A quadrilateral in the magnetic field B = 2

The vertices are (0, 0), (4, 0), (4, 3) and (0, 1). Bound the lowest eigenvalue λ₁ of the continuum (−i∇ − A)², with curl A = B and hard walls.

Bounds, including that on |A|, are rounded outwards (lower ones down, upper ones up). Percentages come from the printed bounds.

The flux is 2×8/2π = 2.55 quanta. Take A = B(0.1x − 0.6y + 0.4, 0.4x − 0.1y − 0.9).

corner | A/B | squared
(0, 0) | (0.4, −0.9) | 0.97
(4, 0) | (0.8, 0.7) | 1.13
(4, 3) | (−1, 0.4) | 1.16
(0, 1) | (−0.2, −1) | 1.04

So |A| ≤ 1.08B, and by the triangle inequality no √λₙ moves faster than 1.08 per unit of B. If the bound so carried for level n exceeds Ritz value n − 1, Lehmann–Goerisch restores tight lower bounds below n. Each step thus spends at least one level. At B = 0, where Lehmann–Goerisch starts the chain from Liu's bound on a higher level, 3.0861 ≤ λ₁ ≤ 3.0862. Each row carries one bound to the next field, checks it against the Ritz value below it, and encloses λ₁ there.

at the old B | new B | carried bound | Ritz | λ₁
λ₁₇ ≥ 34.61 | 0.16 | (√34.61 − 0.1728)² ≥ 32.60 | λ₁₆ ≤ 32.03 | 3.088 to 3.089
λ₁₅ ≥ 31.34 | 0.34 | (√31.34 − 0.1944)² ≥ 29.20 | λ₁₄ ≤ 28.91 | 3.097 to 3.098
λ₁₄ ≥ 28.80 | 0.42 | (√28.80 − 0.0864)² ≥ 27.88 | λ₁₃ ≤ 27.70 | 3.104 to 3.105
λ₁₃ ≥ 27.51 | 0.58 | (√27.51 − 0.1728)² ≥ 25.72 | λ₁₂ ≤ 25.41 | 3.120 to 3.121
λ₁₂ ≥ 25.33 | 0.7 | (√25.33 − 0.1296)² ≥ 24.04 | λ₁₁ ≤ 23.95 | 3.136 to 3.137
λ₁₁ ≥ 23.73 | 0.86 | (√23.73 − 0.1728)² ≥ 22.07 | λ₁₀ ≤ 21.95 | 3.161 to 3.162
λ₁₀ ≥ 21.85 | 1.06 | (√21.85 − 0.216)² ≥ 19.87 | λ₉ ≤ 19.65 | 3.200 to 3.201
λ₉ ≥ 19.62 | 1.26 | (√19.62 − 0.216)² ≥ 17.75 | λ₈ ≤ 17.60 | 3.246 to 3.247
λ₈ ≥ 17.57 | 1.34 | (√17.57 − 0.0864)² ≥ 16.85 | λ₇ ≤ 16.62 | 3.267 to 3.268
λ₇ ≥ 16.60 | 1.64 | (√16.60 − 0.324)² ≥ 14.06 | λ₆ ≤ 13.94 | 3.357 to 3.358
λ₆ ≥ 13.92 | 1.88 | (√13.92 − 0.2592)² ≥ 12.05 | λ₅ ≤ 11.91 | 3.440 to 3.441
λ₅ ≥ 11.89 | 2 | (√11.89 − 0.1296)² ≥ 11.01 | λ₄ ≤ 10.16 | 3.48664 to 3.48665

After 12 steps with 696 quintic functions (2.0 s), 3.48664 ≤ λ₁ ≤ 3.48665, a width of 0.0025% of the magnetic shift, which is about 3.48665 − 3.0861 = 0.40055. Also 5.512 ≤ λ₂ ≤ 5.513 and 7.886 ≤ λ₃ ≤ 7.887. The Landau bound λ₁ ≥ B reaches 57% of λ₁, and the diamagnetic bound, which is the field-free 3.0861, reaches 89%. Uncertified, the field-free state has the position covariance C ≈ [0.354, 0.062; 0.062, 0.176], so its shift B² det C/tr C ≈ 0.441 in the best linear gauge is 1.10 times the true one.